Is there a gap in a qutrit chain with the move 01 ↔ 22?

Each site of an infinite chain has the states |0⟩, |1⟩, |2⟩, and H = Σhᵢ, where hᵢ acts on 2 consecutive sites as 2P₁ + (1/2)P₂, with orthogonal projectors on
P₁: |01⟩ − 3|22⟩
P₂: |11⟩
Bound Δ, the infimum of the positive spectrum over all finite defects and domain walls between zero-energy states.

All bounds are rounded outwards (lower ones down, upper ones up). The percentage width comes from the printed bounds, as does the percentage after “at least”, which is rounded down.

The moves conserve the count 2N(1) + N(2). Up to period 3, the repeating patterns on which no term acts are 0, 02, 12, 002 and 021.

Upper bounds. H maps a finite defect in such patterns only to other shapes and positions of it, and any positive level among these is at least Δ. A search of thousands of defects for low levels gave these examples:
- …000 12 000…, …000 222 000… and …000 201 000… form a closed class, which stays in place. On it 5H = [[1,−3,0], [−3,18,−3], [0,−3,1]]. Here there is 1 zero mode, and the next level is 1/5.
- …000 1212…, …000 22 2121… and …000 201 1212… form a closed class, which stays in place. On it 10H = [[2,−6,0], [−6,36,−6], [0,−6,7]]. Here the lowest level is at most 0.07771, a root of 50x³ − 225x² + 133x − 9.
- …000 1010101 000… belongs to a closed class of 34 shapes, which stays in place. Here there is 1 zero mode, and the next level is at most 0.06926.
- …000 10101012 000… reaches 55 shapes. Keeping 3, 10, 40, 55 of them, always adding the narrowest neighbour (widths up to 8, 8, 9, 9), and minimizing ⟨H²⟩/⟨H⟩, which ignores zero modes, gives Δ ≤ 2.30, 1.47, 0.130, 0.0628.

On 3 sites, h₁+h₂ splits the strings on which it acts into connected classes:
001 022 (and 2 more with this spectrum): [[1,−3], [−3,9]]/5, eigenvalues 0, 2
011 221: [[7,−6], [−6,18]]/10, characteristic polynomial 10x² − 25x + 9, eigenvalues (25 − √265)/20, (25 + √265)/20
012 201 222: [[1,0,−3], [0,1,−3], [−3,−3,18]]/5, eigenvalues 0, 1/5, 19/5
110 (and 2 more with this spectrum): 1/2
111: 1

Lower bounds. Let εₘ be the least nonzero level of m consecutive terms with open ends. Terms more than 1 apart commute, so their products are ≥ 0, and ‖h‖ ≤ 2. Squaring the block and adding its translates, as Knabe did, then gives Δ ≥ (mεₘ − 2)/(m − 1), which no length below makes positive. More flexibly, a semidefinite program makes Σᵢⱼhᵢhⱼ/(m − |i − j|) − γΣhᵢ/m + Y⊗1 − 1⊗Y ≥ 0 on the block, where Y acts on the excited states of m − 1 terms, within each class of strings that they connect. Over all translates Y cancels and only distant products are missing, so H² ≥ γH and Δ ≥ γ.
m | largest matrix | εₘ ≥ | in the class of | unknowns in Y | γ | seconds
2 | 3 | 1/5 | 012 | 2 | fails (≈ −1.6) | 0.02
3 | 5 | 0.0777 | 0121 | 13 | fails (≈ −0.21) | 0.04
4 | 8 | 0.0777 | 00121 | 63 | 0.0293 | 0.5
5 | 13 | 0.0777 | 000121 | 268 | 0.0338 | 2
6 | 21 | 0.0777 | 0000121 | 1073 | 0.0338 | 6
7 | 34 | 0.0692 | 01010101 | 4153 | 0.0338 | 33

What mattered at m = 6. Each version of that inequality is limited by a worst block state (uncertified), whose products at distance 0, 1, … add up to about the best γ, in units of its energy. With Y = 0 it has 12, 25, 24, 23, 13, 3% of its energy on successive terms (averaged over degenerate states), whereas Y forces equal shares.
version | % of its energy in the leading parts of h | products by distance | γ
Y = 0 | P₁: 88, P₂: 12 | 1.826, −2.083, ≈0, ≈0, ≈0, ≈0 | none
no products beyond distance 1 | P₁: 100 | 2.000, −2.605 | none
full | P₁: 100 | 2.0000, −2.2609, 0.2948, ≈0, ≈0, ≈0 | 0.0338

So 0.0338 ≤ Δ ≤ 0.0628, a width of 46% of the upper bound. The level ε₇ exceeds Δ by at least 10%.